A ground-state bootstrap for a spin-½ chain with YIY, XZ and ZX terms

Each site n ∈ ℤ has a spin ½, with Pauli matrices Xₙ, Yₙ, Zₙ, and

H = Σₙ [YₙYₙ₊₂ − XₙZₙ₊₁ − ZₙXₙ₊₁].

Without a trial state, bound ⟨XₙXₙ₊₂⟩ and the energy per site, e, in every translation-invariant ground state.

Bounds are rounded outwards (lower ones down, upper ones up). Widths and percentages come from the printed bounds.

A ground state is stationary and no local operator A can lower its energy, so ⟨[H, A]⟩ = 0 and ⟨A†[H, A]⟩ ≥ 0. Here

[H, Xₙ] = 2i(−Xₙ₋₁Yₙ − YₙXₙ₊₁ − Yₙ₋₂Zₙ − ZₙYₙ₊₂),
[H, Yₙ] = 2i(Xₙ₋₁Xₙ − Zₙ₋₁Zₙ + XₙXₙ₊₁ − ZₙZₙ₊₁),
[H, Zₙ] = 2i(Zₙ₋₁Yₙ + YₙZₙ₊₁ + Yₙ₋₂Xₙ + XₙYₙ₊₂).

A semidefinite program over locally translation-invariant density matrices on four spins gives only ⟨XₙXₙ₊₂⟩ ≥ −1. Each line adds one equation, or the real part of one inequality, rescaled and with its strings translated to the origin. It was picked for its gain and brevity, from up to 12 violated ones tried at that step. Its value at the previous optimum and the program's new bound follow. Any last steps that gained almost nothing are left out.
- A = X₁Z₂ + 2Y₁Y₂ + Z₁X₂: ⟨5X₁Z₂ − 2Y₁Y₂ + 5Z₁X₂ + 4X₁X₃ − 4Y₁Y₃ + 4Z₁Z₃ − 2Y₁Y₄⟩ ≥ 0 (was −4.00), and now ⟨XₙXₙ₊₂⟩ ≥ −0.701.
- A = 2Z₂ + iY₁X₂ − 2iZ₁Y₂: ⟨5X₁Z₂ + 8Y₁Y₂ + 19Z₁X₂ + 4X₁X₃ − 18Y₁Y₃ − 4Z₁Z₃ + 4Y₁Y₄⟩ ≥ 8 (was −10.43), and now ⟨XₙXₙ₊₂⟩ ≥ −0.681.
- A = Z₂ + iY₁X₂ − iZ₁Y₂: ⟨X₁Z₂ + 4Y₁Y₂ + 7Z₁X₂ + 2X₁X₃ − 6Y₁Y₃ + 2Y₁Y₄⟩ ≥ 2 (was 1.66), and now ⟨XₙXₙ₊₂⟩ ≥ −0.678.

Starting afresh from ⟨XₙXₙ₊₂⟩ ≤ 1:
- A = Y₁ + Y₂ − iX₁X₂: ⟨2X₁Z₂ − Y₁Y₂ + 2Z₁X₂ − X₁X₃ − Y₁Y₃⟩ ≥ 1 (was −1.00), and now ⟨XₙXₙ₊₂⟩ ≤ 0.963.
- A = X₁Z₂ − 2Y₁Y₂ + Z₁X₂: ⟨5X₁Z₂ − 2Y₁Y₂ + 5Z₁X₂ − 4X₁X₃ − 4Y₁Y₃ − 4Z₁Z₃ − 2Y₁Y₄⟩ ≥ 0 (was −1.46), and now ⟨XₙXₙ₊₂⟩ ≤ 0.889.

Starting afresh from e ≤ 1.733:
- A = Y₁ − iX₁X₂ + 2iZ₁Z₂: ⟨8X₁Z₂ − 7Y₁Y₂ + 8Z₁X₂ − X₁X₃ − 10Y₁Y₃ − 2Z₁Z₃ − 4Y₁Y₄⟩ ≥ 3 (was −24.32), and now e ≤ 0.673.
- A = 2X₁Z₂ + Y₁Y₂ − 2Z₁X₂: ⟨5X₁Z₂ + 8Y₁Y₂ + 5Z₁X₂ − 16Y₁Y₃ + 8Y₁Y₄⟩ ≥ 0 (was −24.10), and now e ≤ 0.088.
- A = 3Y₁Y₂ + Z₁X₂: ⟨9X₁Z₂ + 10Z₁X₂ + 3X₁X₃ − 2Y₁Y₃ + 3Z₁Z₃⟩ ≥ 0 (was −6.09), and now e ≤ −0.043.

The state may be averaged over complex conjugation and over the Pauli strings that commute with H, which settles many equations. With the remaining ones that fit the window (for single strings A within it), and the inequalities of all A on k adjacent spins, the bounds are as follows. Widths are those of e, relative to the estimate |e| ≈ 1.42735 from the trial state below.

spins | k | equations | ⟨XₙXₙ₊₂⟩ | e | width / |e| | time
3 | 1 | 0 | −1 to 1 | −1.733 to 0.001 | 121% | 0.05 s
4 | 2 | 0 | −0.643 to 0.846 | −1.733 to −0.580 | 81% | 0.08 s
5 | 3 | 6 | −0.192 to 0.613 | −1.507 to −0.852 | 46% | 0.3 s
6 | 4 | 24 | 0.039 to 0.566 | −1.4830 to −1.095 | 27% | 6 s

A matrix-product state of bond dimension 32 has ⟨XₙXₙ₊₂⟩ = 0.4636 and proves e ≤ −1.42735. On six spins:

conditions | ⟨XₙXₙ₊₂⟩
equations only | −1 to 0.711
equations, k = 1 | −1 to 0.688
equations, k = 2 | −0.579 to 0.577
equations, k = 3 | −0.169 to 0.570
equations, k = 4 | 0.039 to 0.566
e ≤ −1.42735 only | 0.229 to 0.669
equations, k = 4, e ≤ −1.42735 | 0.298 to 0.566

On six spins positivity alone gives e ≥ −1.4848, and commutators raise that to −1.4830, closing about 3% of its gap to −1.42735. Without a trial state, the best bounds are 0.039 ≤ ⟨XₙXₙ₊₂⟩ ≤ 0.566 and −1.4830 ≤ e ≤ −1.095. They come from the first table's row for six spins. The programs' certificates are not printed.